Raising a lower bound with dressed operators: one empty orbital and six lone pairs of methyl nitrite with its N–O4 bond stretched to 2.45 Å

Methyl nitrite (CH₃NO₂, SMILES CON=O, with its heavy atoms numbered from the left), with its N–O4 bond stretched from 1.20 to 2.45 Å. Its heavy atoms lie in the xy plane. We keep 12 electrons in 7 localized RHF/6-31G orbitals, and freeze the other 20. Filled in the mean field: 1 = s(O4), 2 = s(N), 3 = sp(O2), 4 = p(O4), 5 = pz(O4), 6 = p(N). Empty: 7 = p′(O4).

Let a_p and b_p remove an up and a down electron from orbital p, and E_pq = a_p†a_q + b_p†b_q. Then H = Σ h_pq E_pq + ½ Σ (pq|rs) (E_pq E_rs − δ_qr E_ps) is defined by these rounded integrals, with h_pq = h_qp and (pq|rs) = (qp|rs) = (rs|pq). Any others are set to zero. That can drop small repulsion integrals. With that and the rounding, this H is only a model of the active space. Energies are in millihartree.
h11 = −5983, h22 = −4681, h33 = −3841, h44 = −5312, h55 = −5312, h66 = −4304, h77 = −5357, h12 = −8, h13 = 1, h14 = −2, h16 = 36, h17 = −170, h23 = 17, h26 = 174, h27 = −13, h34 = 6, h36 = −65, h37 = −85, h46 = −6, h67 = 159
(11|11) = 796, (11|22) = 229, (11|33) = 148, (11|44) = 766, (11|55) = 767, (11|66) = 233, (11|77) = 753, (22|22) = 728, (22|33) = 288, (22|44) = 226, (22|55) = 226, (22|66) = 643, (22|77) = 261, (33|33) = 927, (33|44) = 147, (33|55) = 147, (33|66) = 316, (33|77) = 160, (44|44) = 796, (44|55) = 717, (44|66) = 229, (44|77) = 705, (55|55) = 796, (55|66) = 229, (55|77) = 705, (66|66) = 666, (66|77) = 265, (77|77) = 770
(14|14) = 156, (15|15) = 156, (16|16) = 4, (17|17) = 152, (26|26) = 122, (27|27) = 11, (36|36) = 2, (37|37) = 3, (45|45) = 40, (47|47) = 39, (57|57) = 39, (67|67) = 31
(11|12) = −2, (11|13) = −3, (11|17) = −2, (11|26) = −37, (11|27) = 30, (11|36) = −3, (11|37) = 24, (11|46) = 2, (11|67) = −84, (22|12) = −2, (22|13) = 2, (22|14) = −4, (22|17) = 35, (22|23) = −8, (22|26) = 2, (22|27) = −48, (22|67) = 77, (33|13) = 3, (33|14) = 5, (33|17) = 14, (33|23) = 2, (33|26) = 12, (33|27) = −10, (33|34) = 2, (33|36) = −4, (33|37) = −37, (33|67) = 31, (44|12) = −2, (44|13) = −3, (44|14) = −2, (44|17) = 3, (44|26) = −35, (44|27) = 27, (44|36) = −3, (44|37) = 22, (44|46) = 2, (44|67) = −77, (55|12) = −2, (55|13) = −3, (55|17) = 3, (55|26) = −36, (55|27) = 27, (55|36) = −3, (55|37) = 23, (55|46) = 2, (55|67) = −77, (66|13) = 2, (66|17) = 34, (66|23) = −11, (66|26) = 13, (66|27) = −34, (66|36) = 3, (66|37) = −2, (66|67) = 81, (77|13) = −3, (77|16) = −2, (77|17) = 7, (77|26) = −42, (77|27) = 27, (77|36) = −3, (77|37) = 25, (77|46) = 2, (77|67) = −80
(12|16) = −2, (12|17) = 10, (13|17) = 6, (14|26) = −2, (14|47) = 3, (15|57) = 2, (16|17) = −24, (16|26) = 2, (16|67) = 2, (17|26) = −9, (17|27) = −2, (17|67) = 2, (23|26) = −2, (23|67) = −2, (24|47) = 3, (25|57) = 3, (26|27) = 19, (26|36) = −4, (26|37) = −3, (26|67) = 3, (27|67) = −14, (34|47) = 2, (35|57) = 2, (37|67) = −4, (46|47) = −6, (56|57) = −6

E₀ is the lowest energy of this finite-basis H for 12 electrons with total spin 0. ⟨H⟩ is linear in the moments γ_pq = ⟨E_pq⟩ and Γ(pq|rs) = ⟨E_pq E_rs⟩ − δ_qr γ_ps, the spin-free one- and two-electron reduced density matrices (RDMs). As H is real, we can take the state to be real, with γ_pq = γ_qp and Γ(pq|rs) = Γ(rs|pq) = Γ(qp|sr). Minimizing ⟨H⟩ over all values of the moments that meet a chosen set of necessary conditions is a semidefinite program, and gives a lower bound (the variational 2-RDM method, or bootstrap).

Our operators are the excitations E_pq, the triplet excitations M_pq = √6 b_p†a_q, the singlet pairs S_pq = b_q a_p + b_p a_q, the triplet pairs T_pq = √6 a_q a_p, the hole pairs S† and T†, and c_p = √2 a_p and c†. The square roots only clear fractions. Averaging a state over all directions of its spin leaves γ and Γ unchanged, so we always do so, for trial states too. Then γ and Γ determine the averages of our operators' products. Normal ordering gives
⟨E_pq†E_rs⟩ = δ_pr γ_qs + Γ(qp|rs)
⟨M_pq†M_rs⟩ = 3δ_pr γ_qs − Γ(qp|rs) − 2Γ(qs|rp)
⟨S_pq†S_rs⟩ = Γ(pr|qs) + Γ(ps|qr)
⟨T_pq†T_rs⟩ = Γ(pr|qs) − Γ(ps|qr)
For holes, add 2δ_pq w_rs + 2δ_rs w_pq − δ_ps w_rq − δ_rq w_ps to each Γ(pq|rs), where w = δ − γ.

The N-representability conditions that we impose are:
- Sum rules, two for the number of electrons and one for the total spin: Σ γ_pp = 12, Σ_r Γ(pq|rr) = 11γ_pq and Σ_r Γ(pr|rq) = −4γ_pq.
- Box bounds: 0 ≤ γ_pp ≤ 2, 0 ≤ Γ(pp|qq) ≤ 4, and any other γ is within ±1 and Γ within ±2.
- ⟨A†A⟩ ≥ 0 for each single operator A above.
- The square O†O has ⟨O†O⟩ ≥ 0 for every real combination O of the operators in a chosen basis, so that their moment matrix ⟨A†B⟩ is positive semidefinite. It has a block for each type of operator, and the constant 1 counts as type E. Complete blocks give the P (S, T), Q (S†, T†) and G (E, M) conditions. With only two holes, Q alone would already be exact.

This H is small enough to diagonalize, so we do that first. To make a trial state, we take the main kets of the exact lowest state, and optimize and round their amplitudes. This trial state, which we don't normalize, gives an upper bound. In its kets, pq creates the singlet pair a_p†b_q† + a_q†b_p†, and pp creates a_p†b_p†.
ψ = 500|11 22 33 44 55 66⟩ − 162|11 22 33 44 66 77⟩ − 141|11 22 33 55 66 77⟩ − 20|22 33 44 55 66 77⟩ − 9|11 22 33 44 55 77⟩ + 6|11 22 33 44 55 67⟩ − 4|11 26 33 44 55 77⟩ − 3|11 22 37 44 55 66⟩ − 2|11 33 44 55 66 77⟩ + 2|16 22 33 44 55 77⟩ − |11 22 36 44 55 77⟩
Its energy is U ≈ −33903.691, and its correlation energy, counted from its first ket, is 31. The orbitals hold 2.00, 2.00, 2.00, 1.87, 1.82, 2.00 and 0.31 electrons. By the gap we mean U minus the lower bound, and by a gain or loss a rise or fall of the lower bound. We also solve with complete blocks beforehand, and use that bound and E₀ to judge our progress and decide when to stop.

We start with the operators that act only within orbitals {1, 7}, {2, 6}, {3} or {4, 5}:
Complete blocks: c, c†
Block E: 1, E11, E17, E22, E26, E33, E44, E45, E54, E55, E62, E66, E71, E77
Block M: M11, M17, M22, M26, M33, M44, M45, M54, M55, M62, M66, M71, M77
Block S: S11, S17, S22, S26, S33, S44, S45, S55, S66, S77
Block S†: S11†, S17†, S22†, S26†, S33†, S44†, S45†, S55†, S66†, S77†
Block T: T17, T26, T45
Block T†: T17†, T26†, T45†
The bound is then −38224.

The solver's cost grows with the size of the moment matrix, so here we add dressed operators: fixed combinations of up to 7 terms, each of which takes only one row. To find candidates, we take the matrix that each block would have if it were complete, as 1 − θ times its value at the minimizer plus θ times its value in ψ. We search it for small submatrices with a negative eigenvalue, and round the lowest eigenvectors of the most promising. There are three ways to use each: imposing only its own square, adding it to the basis as one operator, so that it can mix with the others in its block, and adding each of its terms separately. Each way includes the one before. At each step we try each candidate as one operator, and keep the one that gains most. Afterwards we compare the three ways for the winner and a random sample of the others. Choices are made before rounding, and ties or very near ties are broken arbitrarily. Gains, losses and computed bounds follow from the rounded gaps, so a very small gain or loss shows as zero. Moments, matrix entries, weights and other diagnostics are each rounded from unrounded values, so they can disagree in the last digits, or show as zero when small. Numbers are computed in floating point unless they are called proved. Proved bounds are rounded outwards, and the windows between them come from the printed numbers, as do percentages. By the minimizer we mean the optimal moments, taken near their analytic centre if they aren't unique.

The dual solution is a certificate: it writes ⟨H⟩ as the bound plus nonnegative terms, such as weighted squares. A term's slack is its value in ψ, so the slacks add up to the gap and show where the bound, or ψ, falls short. In a tight certificate, an operator's square can therefore have a large weight only if the operator nearly annihilates ψ. A certificate's split into squares isn't unique, so squares that we quote in different places can come from different splits.

Step 1. The gap is 4320. We try 23 candidates, and show 6.
Slack in each block or other part of the certificate, leaving out any that rounds to zero: box bounds 4293, S† 1, c† 26.
Terms with most slack, taking at most one from each block: 210(2 + Γ(66|67)) has 425; 190(2 + Γ(22|67)) has 388; 132(2 − Γ(11|67)) has 258.
The off-diagonal moments that lower the minimizer's energy most, relative to ψ, are Γ(11|67) = 2 (0.04 in ψ; coefficient −168 in ⟨H⟩, counting every term with this moment), Γ(66|67) = −2 (0.02 in ψ; coefficient 162 in ⟨H⟩), Γ(67|77) = 2 (0.00 in ψ; coefficient −160 in ⟨H⟩) and Γ(22|67) = −2 (0.04 in ψ; coefficient 154 in ⟨H⟩).
The minimizer has Γ(22|36) = −2 (0.00 in ψ; coefficient 0 in ⟨H⟩) and Γ(23|62) = 2 (0.00 in ψ; coefficient −4 in ⟨H⟩). For A = T23† and B = T26†,
⟨A†A⟩ = 6 − 3γ22 − 3γ33 + Γ(22|33) − Γ(23|32) = 0
⟨A†B⟩ = −3γ36 + Γ(22|36) − Γ(23|62) = −4.06, ⟨B†B⟩ = 6 − 3γ22 − 3γ66 + Γ(22|66) − Γ(26|62) = 0
So O = A + B has ⟨O†O⟩ = −8.1, against 0 in ψ.
θ | O | ⟨O†O⟩ | in ψ | gain from its square | as one operator | as separate terms
0.7 | E37 − E67 − 0.8 E22 + 0.8 E55 + 0.8 E77 + 0.6 E73 − 0.6 E76 | −40 | 1.3 | 233 | 1052 | 2512
0 | M27 − M67 − 0.8 M11 + 0.8 M22 − 0.8 M77 | −58 | <0.1 | 569 | 1098 | 2254
0 | S37 − S67 + 0.8 S27 + 0.8 S77 + 0.7 S44 + 0.7 S55 + 0.6 S11 | −65 | 4.2 | 127 | 241 | 1151
0 | S37 − S67 + 0.9 S77 + 0.7 S44 | −29 | 1.7 | 65 | 166 | 787
0 | S26† + S27† | −8.4 | <0.01 | 235 | 630 | 630
0 | T23† + T26† | −8.1 | 0 | 16 | 16 | 16
We keep M27 − M67 − 0.8 M11 + 0.8 M22 − 0.8 M77. Since M67 puts an electron into the nearly full p(N), it nearly annihilates ψ, and its square averages to only 0.0021 there.

Step 2. The gap is 3222. We try 23 candidates, and show 4.
Slack by part: box bounds 3182, E 4, M 1, S† 1, c† 34.
The minimizer has Γ(26|67) = −2 (0.00 in ψ; coefficient 6 in ⟨H⟩), γ22 = 1.95, γ27 = −0.25, γ77 = 0.64, Γ(26|62) = −1.82 and Γ(67|76) = −0.51. For O = E62 + E67,
⟨O†O⟩ = [γ22 + Γ(26|62)] + [γ77 + Γ(67|76)] + 2[γ27 + Γ(26|67)] = 0.13 + 0.13 − 4.50 = −4.24, against less than 0.01 in ψ.
θ | O | ⟨O†O⟩ | in ψ | gain from its square | as one operator | as separate terms
0 | E62 + E67 | −4.2 | <0.01 | 251 | 1655 | 1655
0 | M66 − M77 − 0.9 M36 − 0.8 M27 + 0.8 M37 − 0.7 M63 − 0.7 M72 | −113 | 2.5 | 80 | 125 | 2272
0.7 | S37 − S67 + S77 | −19 | 1.3 | 55 | 147 | 421
0 | T26† + T27† | −9.2 | 0 | 298 | 306 | 306
We keep E62 + E67. Since E67 puts an electron into the nearly full p(N), it nearly annihilates ψ, and its square averages to only 0.0012 there.

Step 3. The gap is 1567. We try 23 candidates, and show 4.
Slack by part: box bounds 1448, E 24, M 3, S† 6, c† 86.
Terms with most slack: 114(2 − Γ(33|37)) has 229; 56(2 − Γ(27|33)) has 112; 48(2 − Γ(16|17)) has 96.
Off the diagonal, the energy is lowered most by Γ(11|67) = 1.15 (0.04 in ψ; coefficient −168 in ⟨H⟩), Γ(44|67) = 1.12 (0.04 in ψ; coefficient −154 in ⟨H⟩) and Γ(17|71) = −1.40 (−0.31 in ψ; coefficient 152 in ⟨H⟩).
The minimizer has Γ(35|75) = −2 (0.00 in ψ; coefficient 4 in ⟨H⟩) and Γ(56|57) = 2 (0.01 in ψ; coefficient −12 in ⟨H⟩). For A = S37, B = S67, C = S55 and D = S44,
⟨A†A⟩ = Γ(33|77) + Γ(37|73) = 1.47
⟨A†B⟩ = Γ(36|77) + Γ(37|76) = 3.06, ⟨B†B⟩ = Γ(66|77) + Γ(67|76) = 1.33
⟨A†C⟩ = 2Γ(35|75) = −4, ⟨B†C⟩ = 2Γ(56|57) = 4, ⟨C†C⟩ = 2Γ(55|55) = 2.43
⟨A†D⟩ = 2Γ(34|74) = −4, ⟨B†D⟩ = 2Γ(46|47) = 4, ⟨C†D⟩ = 2Γ(45|45) = 0.00, ⟨D†D⟩ = 2Γ(44|44) = 3.60
So O = A − B + 0.8C + 0.7D has ⟨O†O⟩ = −24, against 5.1 in ψ.
θ | O | ⟨O†O⟩ | in ψ | gain from its square | as one operator | as separate terms
0.7 | E27 + E37 + 0.9 E11 − 0.9 E33 | −15 | <0.1 | 105 | 587 | 809
0.7 | M23 + 0.9 M62 + 0.9 M67 + 0.7 M27 + 0.7 M63 + 0.6 M22 + 0.5 M73 | −85 | 1.2 | 105 | 135 | 970
0 | S37 − S67 + 0.8 S55 + 0.7 S44 | −24 | 5.1 | 23 | 100 | 310
0 | S33† − S37† | −8.6 | <0.01 | 262 | 309 | 309
We keep E27 + E37 + 0.9 E11 − 0.9 E33. To see why E11 and E33 go together, note that E11|11 22 33 44 55 66⟩ = E33|11 22 33 44 55 66⟩. So this ket of ψ is annihilated by E11 − E33. Its square averages to 0.005 in ψ, against 4.0 for E11 alone.

Step 4. The gap is 980. We try 21 candidates, and show 5.
Slack by part: box bounds 892, E 41, M 2, S† 2, c† 43.
Terms with most slack: 48(2 − Γ(16|17)) has 96; 38(2 − Γ(33|37)) has 76; 22(2 − Γ(16|71)) has 44.
Off the diagonal, the energy is lowered most by Γ(11|67) = 1.36 (0.04 in ψ; coefficient −168 in ⟨H⟩), Γ(55|67) = 1.32 (0.04 in ψ; coefficient −154 in ⟨H⟩) and Γ(67|77) = 1.15 (0.00 in ψ; coefficient −160 in ⟨H⟩).
The minimizer has Γ(16|17) = 2 (0.00 in ψ; coefficient −48 in ⟨H⟩), γ11 = 1.99, γ66 = 1.32, γ77 = 1.31, Γ(11|11) = 1.99, Γ(66|77) = 1.46 and Γ(67|76) = −0.45. For O = S11† − S67†,
⟨O†O⟩ = [4 − 4γ11 + 2Γ(11|11)] + [2 − γ66 − γ77 + Γ(66|77) + Γ(67|76)] − 4Γ(16|17) = 0.02 + 0.38 − 8.00 = −7.60, against less than 0.01 in ψ.
θ | O | ⟨O†O⟩ | in ψ | gain from its square | as one operator | as separate terms
0 | E17 − 0.9 E16 + 0.8 E13 + 0.7 E71 | −12 | 0.7 | 77 | 93 | 273
0.7 | E17 − 0.8 E16 + 0.6 E13 | −6.5 | 0.01 | 41 | 104 | 273
0 | S67 − 0.9 S27 − 0.9 S44 − 0.8 S11 − 0.8 S37 − 0.8 S55 | −42 | 9.2 | 54 | 96 | 260
0.7 | S33† + 0.7 S13† + 0.7 S23† + 0.7 S34† − 0.7 S36† − 0.5 S66† | −35 | <0.1 | 13 | 24 | 208
0 | S11† − S67† | −7.6 | <0.01 | 90 | 230 | 230
We keep S11† − S67†.

Step 5. The gap is 750. We try 23 candidates, and show 6.
The minimizer has Γ(17|73) = −2 (0.00 in ψ; coefficient 0 in ⟨H⟩) and Γ(17|72) = 1.95 (0.00 in ψ; coefficient −4 in ⟨H⟩). For A = E17, B = E27, C = E37 and D = E13,
⟨A†A⟩ = γ77 + Γ(17|71) = 0.01
⟨A†B⟩ = Γ(17|72) = 1.95, ⟨B†B⟩ = γ77 + Γ(27|72) = 0.03
⟨A†C⟩ = Γ(17|73) = −2, ⟨B†C⟩ = Γ(27|73) = 2, ⟨C†C⟩ = γ77 + Γ(37|73) = 0.02
⟨A†D⟩ = γ37 + Γ(13|71) = −2.16, ⟨B†D⟩ = Γ(13|72) = 0, ⟨C†D⟩ = Γ(13|73) = 0.00, ⟨D†D⟩ = γ33 + Γ(13|31) = 0.01
So O = A − 0.8B + 0.8C + 0.5D has ⟨O†O⟩ = −11, against less than 0.1 in ψ.
θ | O | ⟨O†O⟩ | in ψ | gain from its square | as one operator | as separate terms
0 | E13 + 0.9 E12 − 0.9 E46 + 0.8 E33 + 0.8 E66 − 0.7 E11 − 0.7 E55 | −32 | 0.6 | 29 | 59 | 229
0 | E17 − 0.8 E27 + 0.8 E37 + 0.5 E13 | −11 | <0.1 | 17 | 151 | 268
0.7 | E13 + 0.9 E12 − 0.9 E46 − 0.8 E11 + 0.8 E33 − 0.7 E44 + 0.7 E66 | −32 | 0.2 | 27 | 59 | 229
0 | M33 + M37 | −13 | <0.1 | 111 | 161 | 161
0.7 | S37 + 0.8 S77 + 0.4 S44 + 0.4 S55 | −8.7 | 0.68 | 18 | 96 | 96
0 | T37 − 0.8 T17 − 0.4 T26 − 0.4 T36 − 0.3 T23 − 0.2 T16 | −6.7 | 4.2 | 0 | 0 | 0
We keep M33 + M37.

Step 6. The gap is 589. We try 21 candidates, and show 6.
Off the diagonal, the energy is lowered most by Γ(27|44) = −2 (0.00 in ψ; coefficient 54 in ⟨H⟩), Γ(16|71) = 2 (−0.02 in ψ; coefficient −48 in ⟨H⟩) and Γ(37|55) = −2 (−0.02 in ψ; coefficient 46 in ⟨H⟩).
The minimizer has Γ(13|33) = −2 (0.00 in ψ; coefficient 6 in ⟨H⟩) and Γ(12|33) = −2 (0.00 in ψ; coefficient 0 in ⟨H⟩). For A = E13, B = E12, C = E33 and D = E11,
⟨A†A⟩ = γ33 + Γ(13|31) = 0.00
⟨A†B⟩ = γ23 + Γ(12|31) = −1.33, ⟨B†B⟩ = γ22 + Γ(12|21) = 0.00
⟨A†C⟩ = Γ(13|33) = −2, ⟨B†C⟩ = Γ(12|33) = −2, ⟨C†C⟩ = γ33 + Γ(33|33) = 3.98
⟨A†D⟩ = γ13 + Γ(11|13) = 1.71, ⟨B†D⟩ = γ12 + Γ(11|12) = 1.15, ⟨C†D⟩ = Γ(11|33) = 3.98, ⟨D†D⟩ = γ11 + Γ(11|11) = 3.99
So O = A + 0.9B + 0.8C − 0.7D has ⟨O†O⟩ = −12, against less than 0.1 in ψ.
θ | O | ⟨O†O⟩ | in ψ | gain from its square | as one operator | as separate terms
0 | E13 + 0.9 E12 + 0.8 E33 − 0.7 E11 | −12 | <0.1 | 14 | 116 | 201
0 | M26 − 0.9 M16 + 0.9 M36 | −27 | <0.1 | 42 | 58 | 191
0 | M26 + M62 − 0.8 M16 + 0.8 M36 − 0.8 M61 + 0.8 M63 | −85 | <0.1 | 34 | 40 | 193
0 | S26† − S36† | −8.0 | <0.01 | 32 | 92 | 92
0 | T37 − 0.9 T17 − 0.4 T36 − 0.3 T16 + 0.3 T23 − 0.2 T12 | −5.3 | 4.0 | 0 | 0 | 3
0 | T23† + T26† | −8.2 | 0 | 17 | 17 | 17
We keep E13 + 0.9 E12 + 0.8 E33 − 0.7 E11.

Step 7. The gap is 473. We try 21 candidates, and show 5.
Slack by part: box bounds 449, E 21, S† 2, c† 1.
Terms with most slack: 22(2 − Γ(23|66)) has 44; 12(2 + Γ(36|66)) has 24.
The minimizer has Γ(23|33) = −2 (0.00 in ψ; coefficient 4 in ⟨H⟩). For A = M32 and B = M33,
⟨A†A⟩ = 3γ22 − 2Γ(22|33) − Γ(23|32) = 0.00
⟨A†B⟩ = 3γ23 − 3Γ(23|33) = 6.00, ⟨B†B⟩ = 3γ33 − 3Γ(33|33) = 0.01
So O = A − B has ⟨O†O⟩ = −12, against less than 0.1 in ψ.
θ | O | ⟨O†O⟩ | in ψ | gain from its square | as one operator | as separate terms
0 | M32 − M33 | −12 | <0.1 | 24 | 91 | 91
0 | S36 + 0.9 S12 + 0.9 S66 − 0.7 S22 − 0.7 S46 − 0.5 S77 | −28 | 10 | 6 | 10 | 61
0 | T17 − T37 | −3.5 | 1.9 | 6 | 6 | 6
0 | T17 − 0.6 T37 + 0.4 T12 + 0.4 T27 − 0.2 T23 | −5.4 | 2.6 | 0 | 0 | 7
0.7 | T17 + 0.5 T27 − 0.5 T37 + 0.2 T12 − 0.1 T13 | −4.6 | 1.7 | 1 | 2 | 6
We keep M32 − M33.

Step 8. The gap is 382. We try 22 candidates, and show 6.
Off the diagonal, the energy is lowered most by Γ(11|27) = −2 (0.00 in ψ; coefficient 60 in ⟨H⟩), Γ(37|55) = −2 (−0.02 in ψ; coefficient 46 in ⟨H⟩), Γ(23|66) = 2 (0.00 in ψ; coefficient −22 in ⟨H⟩) and Γ(12|17) = −2 (0.00 in ψ; coefficient 20 in ⟨H⟩).
The minimizer has Γ(36|66) = −2 (0.00 in ψ; coefficient 6 in ⟨H⟩), γ66 = 1.91, Γ(33|66) = 3.81, Γ(36|63) = −1.91 and Γ(66|66) = 1.83. For O = M36 − M66,
⟨O†O⟩ = [3γ66 − 2Γ(33|66) − Γ(36|63)] + [3γ66 − 3Γ(66|66)] + 6Γ(36|66) = 0.02 + 0.24 − 12.00 = −11.74, against less than 0.1 in ψ.
θ | O | ⟨O†O⟩ | in ψ | gain from its square | as one operator | as separate terms
0 | M12 + M21 − 0.9 M11 + 0.9 M22 − 0.7 M13 − 0.7 M17 | −65 | <0.1 | 13 | 31 | 87
0 | M36 − M66 | −12 | <0.1 | 23 | 106 | 106
0.7 | S27 + S37 + 0.6 S44 + 0.5 S55 + 0.5 S77 | −17 | 2.1 | 30 | 47 | 68
0.7 | S27 + S37 + 0.5 S44 + 0.5 S55 | −15 | 2.6 | 30 | 47 | 68
0.7 | T37 + T47 + 0.9 T67 + 0.8 T27 − 0.1 T26 | −7.0 | 2.9 | 0 | 0 | 9
0 | T26† − T36† | −6.0 | 0 | 36 | 36 | 36
We keep M36 − M66.

Step 9. The gap is 276.1. We try 20 candidates, and show 5.
Terms with most slack: 10(2 + Γ(14|33)) has 20; 9.2(2 + Γ(12|17)) has 18; 9.0(2 − Γ(12|22)) has 18.
The minimizer has Γ(12|22) = 2 (0.00 in ψ; coefficient −4 in ⟨H⟩) and Γ(13|22) = −1.80 (0.00 in ψ; coefficient 4 in ⟨H⟩). For A = E12, B = E13, C = E22 and D = E11,
⟨A†A⟩ = γ22 + Γ(12|21) = 0.01
⟨A†B⟩ = γ23 + Γ(12|31) = 1.00, ⟨B†B⟩ = γ33 + Γ(13|31) = 0.01
⟨A†C⟩ = Γ(12|22) = 2, ⟨B†C⟩ = Γ(13|22) = −1.80, ⟨C†C⟩ = γ22 + Γ(22|22) = 3.96
⟨A†D⟩ = γ12 + Γ(11|12) = −1.68, ⟨B†D⟩ = γ13 + Γ(11|13) = 1.52, ⟨C†D⟩ = Γ(11|22) = 3.96, ⟨D†D⟩ = γ11 + Γ(11|11) = 3.98
So O = A − 0.9B − 0.9C + 0.8D has ⟨O†O⟩ = −13, against less than 0.1 in ψ.
θ | O | ⟨O†O⟩ | in ψ | gain from its square | as one operator | as separate terms
0 | E12 − 0.9 E13 − 0.9 E22 + 0.8 E11 | −13 | <0.1 | 16.1 | 91.6 | 91.6
0 | M12 + M21 − 0.9 M11 + 0.9 M22 − 0.8 M17 − 0.7 M13 | −68 | <0.1 | 13.4 | 32.2 | 88.3
0 | M64 + M66 | −12 | <0.1 | 8.3 | 8.3 | 8.3
0.7 | S27 + 0.8 S37 + 0.6 S77 + 0.5 S44 + 0.5 S55 + 0.2 S11 | −14 | 1.6 | 35.1 | 48.1 | 67.0
0 | T26† − 0.9 T16† − 0.7 T24† − 0.4 T14† − 0.4 T37† | −17 | 0 | 0.0 | 9.8 | 33.4
We keep E12 − 0.9 E13 − 0.9 E22 + 0.8 E11. Note that E11|11 22 33 44 55 66⟩ = E22|11 22 33 44 55 66⟩. So this ket of ψ is annihilated by E11 − E22. Its square averages to 0.006 in ψ, against 4.0 for E11 alone.

Step 10. The gap is 184.5. We try 24 candidates, and show 6.
Slack by part: box bounds 176, E 7, S† 1, c† 1.
Off the diagonal, the energy is lowered most by Γ(27|44) = −2 (0.00 in ψ; coefficient 54 in ⟨H⟩), Γ(37|55) = −1.97 (−0.02 in ψ; coefficient 46 in ⟨H⟩) and Γ(11|67) = 0.23 (0.04 in ψ; coefficient −168 in ⟨H⟩).
The minimizer has Γ(46|66) = 2 (0.00 in ψ; coefficient 0 in ⟨H⟩) and Γ(16|26) = −2 (0.00 in ψ; coefficient 4 in ⟨H⟩). For A = S66†, B = S46† and C = S12†,
⟨A†A⟩ = 4 − 4γ66 + 2Γ(66|66) = 0.01
⟨A†B⟩ = −2γ46 + 2Γ(46|66) = 4.28, ⟨B†B⟩ = 2 − γ44 − γ66 + Γ(44|66) + Γ(46|64) = 0
⟨A†C⟩ = 2Γ(16|26) = −4, ⟨B†C⟩ = Γ(14|26) + Γ(16|24) = 2, ⟨C†C⟩ = 2 − γ11 − γ22 + Γ(11|22) + Γ(12|21) = 0.01
So O = A − 0.9B + 0.8C has ⟨O†O⟩ = −17, against less than 0.1 in ψ.
θ | O | ⟨O†O⟩ | in ψ | gain from its square | as one operator | as separate terms
0 | E14 − 0.7 E22 + 0.7 E33 | −5.6 | <0.01 | 31.9 | 60.0 | 60.0
0 | E14 − E26 − E61 − E62 | −16 | <0.1 | 23.7 | 29.9 | 75.9
0.7 | M66 + 0.8 M64 + 0.6 M46 | −17 | 0.1 | 8.1 | 8.1 | 8.6
0.7 | S27 + S37 + 0.9 S77 + 0.6 S44 + 0.6 S55 − 0.3 S36 | −19 | 2.0 | 26.0 | 30.5 | 48.9
0 | S66† − 0.9 S46† + 0.8 S12† | −17 | <0.1 | 15.6 | 15.6 | 17.5
0 | T47 + 0.6 T67 + 0.4 T34 | −3.0 | 1.8 | 0.0 | 0.0 | 1.5
We keep E14 − 0.7 E22 + 0.7 E33. Note that E22|11 22 33 44 55 66⟩ = E33|11 22 33 44 55 66⟩. So this ket of ψ is annihilated by E22 − E33. Its square averages to less than 0.001 in ψ, against 4.0 for E22 alone.

Step 11. The gap is 124.5. We try 24 candidates, and show 4.
Slack by part: box bounds 116, E 7, S† 1, c† 1.
The minimizer has Γ(24|74) = −2 (0.00 in ψ; coefficient 6 in ⟨H⟩) and Γ(25|75) = −2 (0.00 in ψ; coefficient 6 in ⟨H⟩). For A = S27†, B = S37†, C = S44† and D = S55†,
⟨A†A⟩ = 2 − γ22 − γ77 + Γ(22|77) + Γ(27|72) = 0
⟨A†B⟩ = −γ23 + Γ(23|77) + Γ(27|73) = −0.08, ⟨B†B⟩ = 2 − γ33 − γ77 + Γ(33|77) + Γ(37|73) = 0
⟨A†C⟩ = 2Γ(24|74) = −4, ⟨B†C⟩ = 2Γ(34|74) = −4, ⟨C†C⟩ = 4 − 4γ44 + 2Γ(44|44) = 0.28
⟨A†D⟩ = 2Γ(25|75) = −4, ⟨B†D⟩ = 2Γ(35|75) = −4, ⟨C†D⟩ = 2Γ(45|45) = 0.19, ⟨D†D⟩ = 4 − 4γ55 + 2Γ(55|55) = 0.13
So O = A + B + C + D has ⟨O†O⟩ = −31, against 1.2 in ψ.
θ | O | ⟨O†O⟩ | in ψ | gain from its square | as one operator | as separate terms
0 | M66 + 0.7 M64 + 0.6 M46 | −16 | 0.1 | 8.0 | 8.0 | 8.6
0 | S27 + S37 + S44 + 0.7 S55 + 0.5 S46 | −25 | 7.0 | 11.4 | 16.1 | 41.1
0 | S27† + S37† + S44† + S55† | −31 | 1.2 | 31.2 | 43.7 | 55.3
0 | S44† + 0.9 S27† + 0.9 S37† + 0.8 S55† + 0.4 S46† | −28 | 1.0 | 21.4 | 34.8 | 63.4
We keep S27† + S37† + S44† + S55†.

Step 12. The gap is 80.8. We try 24 candidates, and show 6.
Slack by part: box bounds 76, E 3, S† 1, c† 1.
The minimizer has Γ(37|67) = 2 (0.00 in ψ; coefficient −8 in ⟨H⟩), γ66 = 1.94, γ77 = 0.52, Γ(37|73) = −0.52 and Γ(67|76) = −0.42. For O = E37 − 0.7 E76,
⟨O†O⟩ = [γ77 + Γ(37|73)] + 0.49[γ66 + Γ(67|76)] − 1.4Γ(37|67) = 0.00 + 0.74 − 2.80 = −2.06, against 0.82 in ψ.
θ | O | ⟨O†O⟩ | in ψ | gain from its square | as one operator | as separate terms
0 | E46 + E64 − 0.6 E22 − 0.6 E33 + 0.6 E44 + 0.6 E55 + 0.6 E77 | −23 | 0.2 | 17.8 | 25.8 | 25.8
0 | E37 − 0.7 E76 | −2.1 | 0.82 | 11.6 | 19.3 | 23.5
0 | M64 + M66 | −13 | <0.1 | 8.4 | 8.4 | 8.4
0.7 | M66 + 0.9 M64 − 0.8 M44 + 0.7 M46 − 0.4 M12 | −37 | 0.2 | 5.2 | 8.9 | 16.8
0.7 | T47 + 0.5 T67 + 0.16 T34 − 0.13 T24 − 0.03 T46 | −2.5 | 1.0 | 0.0 | 0.0 | 1.4
0.7 | T47 + 0.5 T67 + 0.16 T34 − 0.13 T24 | −2.5 | 1.0 | 0.0 | 0.0 | 1.4
We keep E46 + E64 − 0.6 E22 − 0.6 E33 + 0.6 E44 + 0.6 E55 + 0.6 E77. The sum E44 + E55 + E77 counts the electrons in p(O4), pz(O4) and p′(O4) together, and that number fluctuates much less than its parts: its variance is 0.0074 in ψ, against 0.53 for E77 alone.

Step 13. The gap is 55.0. We try 22 candidates, and show 6.
Slack by part: box bounds 52, E 2, S† 1.
Terms with most slack: 8.0(2 − Γ(37|67)) has 16; 4.0(2 + Γ(16|26)) has 8; 4.0(2 + Γ(33|34)) has 8.
θ | O | ⟨O†O⟩ | in ψ | gain from its square | as one operator | as separate terms
0 | E37 − 0.7 E76 | −2.0 | 0.82 | 11.3 | 18.7 | 22.1
0 | E44 − E55 + 0.8 E27 − 0.8 E37 + 0.6 E72 − 0.6 E73 | −21 | 1.8 | 3.0 | 13.3 | 21.8
0.7 | M33 − M34 | −12 | <0.1 | 8.0 | 8.0 | 8.0
0.7 | S27 − S37 + 0.7 S77 + 0.6 S44 + 0.6 S55 | −17 | 2.1 | 7.0 | 7.2 | 7.2
0 | S27† − S37† + S44† + S55† | −31 | 1.3 | 7.7 | 10.2 | 10.2
0 | T57 − 0.5 T35 | −1.1 | 1.8 | 1.0 | 1.0 | 1.0
We keep E37 − 0.7 E76.

Step 14. The gap is 36.3. We try 15 candidates, and show 5.
Terms with most slack: 4.0(2 + Γ(16|26)) has 8; 4.0(2 + Γ(33|34)) has 8; 4.0(2 + Γ(16|62)) has 8.
θ | O | ⟨O†O⟩ | in ψ | gain from its square | as one operator | as separate terms
0 | E16 + E26 + E61 + E62 | −16 | <0.1 | 15.9 | 16.0 | 16.0
0 | M34 − 0.9 M33 + 0.8 M47 − 0.5 M24 + 0.5 M43 | −30 | 0.4 | 2.9 | 3.3 | 11.9
0 | S27 − S37 + 0.8 S44 + 0.8 S55 | −20 | 5.8 | 6.2 | 7.2 | 7.2
0 | S55 + 0.9 S27 − 0.9 S37 | −10 | 4.2 | 2.8 | 7.2 | 7.2
0 | S33† + S34† | −8.0 | 0 | 7.9 | 7.9 | 7.9
We keep E16 + E26 + E61 + E62.

Step 15. The gap is 20.33. We try 18 candidates, and show 6.
Terms with most slack: 4.0(2 + Γ(33|34)) has 8; 2.0(2 + Γ(24|74)) has 4.0; 2.0(2 + Γ(25|75)) has 4.0.
Off the diagonal, the energy is lowered most by Γ(27|44) = −0.27 (0.00 in ψ; coefficient 54 in ⟨H⟩), Γ(24|74) = −2 (0.00 in ψ; coefficient 6 in ⟨H⟩), Γ(25|75) = −2 (0.00 in ψ; coefficient 6 in ⟨H⟩) and Γ(37|55) = −0.24 (−0.02 in ψ; coefficient 46 in ⟨H⟩).
θ | O | ⟨O†O⟩ | in ψ | gain from its square | as one operator | as separate terms
0.7 | E24 + 0.9 E47 | −3.5 | 0.11 | 3.78 | 3.78 | 3.95
0 | M34 − 0.9 M33 + 0.8 M47 − 0.5 M24 + 0.5 M43 | −30 | 0.4 | 2.89 | 3.34 | 11.94
0 | M33 − M43 | −12 | 0.4 | 7.61 | 7.92 | 7.92
0 | S27† − S37† + S44† + S55† | −31 | 1.3 | 7.72 | 10.56 | 10.56
0 | S33† + S34† | −8.0 | 0 | 7.98 | 7.98 | 7.98
0 | T47† − 0.8 T24† + 0.7 T34† | −1.1 | 0 | 0.00 | 0.00 | 0.41
We keep S27† − S37† + S44† + S55†.

Step 16. The gap is 9.77. We try 13 candidates, and show 5.
θ | O | ⟨O†O⟩ | in ψ | gain from its square | as one operator | as separate terms
0 | E34 + 0.7 E33 − 0.6 E44 | −3.3 | 0.17 | 0.60 | 7.97 | 7.97
0.7 | E34 − 0.7 E22 + 0.7 E33 | −3.2 | <0.01 | 0.01 | 7.97 | 7.97
0 | M33 − 0.7 M34 − 0.7 M43 | −17 | 0.2 | 7.88 | 7.97 | 7.97
0 | S34 + 0.7 S33 − 0.2 S44 | −2.1 | 4.0 | 0.04 | 2.54 | 2.54
0 | S33† + S34† | −8.0 | 0 | 7.97 | 7.97 | 7.97
We keep S33† + S34†.

With 16 dressed operators, the bound is −33905.489 and the gap is 1.798. We stop here to keep the program small. The operators' squares alone would leave a gap of 3177, and their separate terms (20 new operators) would leave 0.484.
For comparison, a greedy search with up to 16 plain operators picks these, with the gap after each: E67 → 2411; E72 → 1484; E37 → 956; S67† → 730; E32 → 601; S27† → 491; E13 → 387; M67 → 287.9; E63 → 207.9; E14 → 148.0; E12 → 97.5; E64 → 72.3; E76 → 48.3; S37† → 30.6; E16 → 14.58; S34† → 6.65.

Completing every block, which gives all of P, Q and G, would leave a gap of 0.045. Adding the T1 and T2 conditions as well, ⟨O†O + OO†⟩ ≥ 0 for every cubic O, would leave 0.045.

The sum-of-squares certificate for the conditions that we chose, rounded to rational numbers and verified in exact arithmetic, proves E₀ ≥ −33905.489. These are some of its main squares:
weight | operator | slack
335 | E17 + 0.08 E22 + 0.07 E66 − 0.29 + … | 0.03
170 | S22† − 0.18 S27† − 0.04 S67† + … | 0.01
132 | S11† + 0.34 S37† + 0.24 S44† + 0.24 S55† + … | 0.002
93 | S37† − 0.56 S27† − 0.48 S11† + 0.48 S67† + … | 0.01
28 | E22 + 0.87 E67 + 0.7 E33 − 1.47 + … | 0.16
19 | E37 − 0.99 E67 + 0.86 E27 − 2.98 + … | 0.23

With the trial state, we have proved −33905.489 ≤ E₀ ≤ −33903.690, a window of 1.799, or 5.8% of ψ's correlation energy. Our earlier diagonalization gave E₀ ≈ −33903.736, so the lower bound is off by 1.753 and the upper by 0.046.